CH₃ torsion in 4-methylpyrazole: the A–E splitting

The CH₃ group of 4-methylpyrazole (SMILES Cc1cn[nH]c1) turns about its C–C bond. In cm⁻¹, on 2π-periodic functions,

H = −5.62 d²/dφ² + V, V = 45(1 − cos 3φ)/2 − 4(1 − cos 6φ)/2.

V was fitted to MP2/def2-TZVP energies along a relaxed scan, and F = 5.62 comes from the reduced moment of inertia; the rounded numbers define H.

H mixes the waves exp(imφ) only within a class of m modulo 3. Let E_A and E_E be the lowest levels for m ≡ 0 and m ≡ 1, and bound δ = E_E − E_A. All claims are about this model, not about experiment.

Bounds, including derived ones and any figure marked "at least", are rounded outwards (lower ones down, upper ones up). Widths and ratios come from the printed numbers.

With c = cos 3φ, V = 18.5 − 22.5c + 4c² ≥ 0. The positive function exp(bc) has local energy Hψ/ψ = V + 50.58(bc − b²(1 − c²)). At b = 0.3 that is 13.9478 − 7.326c + 8.5522c², least at c = 0.428, so by Barta's inequality both levels are at least 12.37.

In plane waves the diagonal is 5.62m² + 20.5, and m is coupled to m ± 3 by −11.25 and to m ± 6 by 1. For E_E keep the 3 waves m = −2, 1, 4, whose diagonal entries are 42.98, 26.12, 110.42. The lowest eigenvector of this block is about (0.425, 0.899, 0.106), and gives E_E ≤ 19.463.

Since V ≥ 0 and E_E ≤ 19.5, on the omitted waves H − E_E is at least the diagonal matrix 5.62m² − 19.5, which is 121 at m = −5, 255.88 at m = 7, 340.18 at m = −8 and 542.5 at m = 10, and larger beyond. Eliminating them (a Schur complement) therefore takes at most Σₘ H_am H_mb/(5.62m² − 19.5) from the block, as a matrix in a and b. The corners lose 11.25²/121 + 1²/340.18 = 1.0489 at m = −2 and 11.25²/255.88 + 1²/542.5 = 0.49646 at m = 4; the off-diagonal entries beside them lose −0.0930 and −0.0440, and the diagonal loses 0.0122 at m = 1. With 19.332 subtracted from its diagonal, the lowered block has the positive pivots 22.60, 1.268, 0.024. So E_E ≥ 19.332.

Keeping more waves of least |m| in each class gives:

waves | E_A | E_E | δ | width/final δ | time
1 | [12.0, 20.5] | ≤ 26.2 | no bound | – | 2 ms
3 | [15.9713, 15.9874] | [19.332, 19.463] | [3.34, 3.50] | 0.047 | 8 ms
5 | [15.973032, 15.973108] | [19.352153, 19.352212] | [3.37904, 3.37918] | 4.1×10⁻⁵ | 20 ms

With 1 wave the omitted floor, 22.48 at |m| = 2, is not above the rounded upper bound 26.2, so E_E has no Schur bound. Barta's bound misses E_A by 3.6, or 1.1 times δ, and the Schur bound overtakes it with 3 waves. The two levels' brackets separate with 3 waves. For 4-methylpyrazole the splitting is 101.30 to 101.31 GHz, 0.601 of the free rotor's value 5.62 cm⁻¹.

Changing one thing at a time:

change | waves | E_A | δ | lower end/3.37904
CD₃ (F = 2.97) | 7 | [13.159, 13.160] | [0.8590, 0.8591] | 0.254
CT₃ (F = 2.09) | 7 | [11.444, 11.445] | [0.3199, 0.3200] | 0.0947
cos 6φ term dropped | 7 | [17.864, 17.865] | [3.33192, 3.33194] | 0.986
coefficient 45 lowered to 38 | 5 | [13.706, 13.707] | [3.814, 3.815] | 1.13
coefficient 45 raised to 52 | 5 | [18.084, 18.085] | [2.976, 2.977] | 0.881

Second-order perturbation theory in the coupling 11.25 gives 5.62 − (11.25²/5.62)(1/3 + 1/15 − 2/9) = 1.62 without the term in cos 6φ, which is too low by at least 1.7.

Gaps and ratios use the printed bounds unless stated. Intermediate decimals and uncertified values are each rounded from full precision. The final splitting is the row with 5 waves.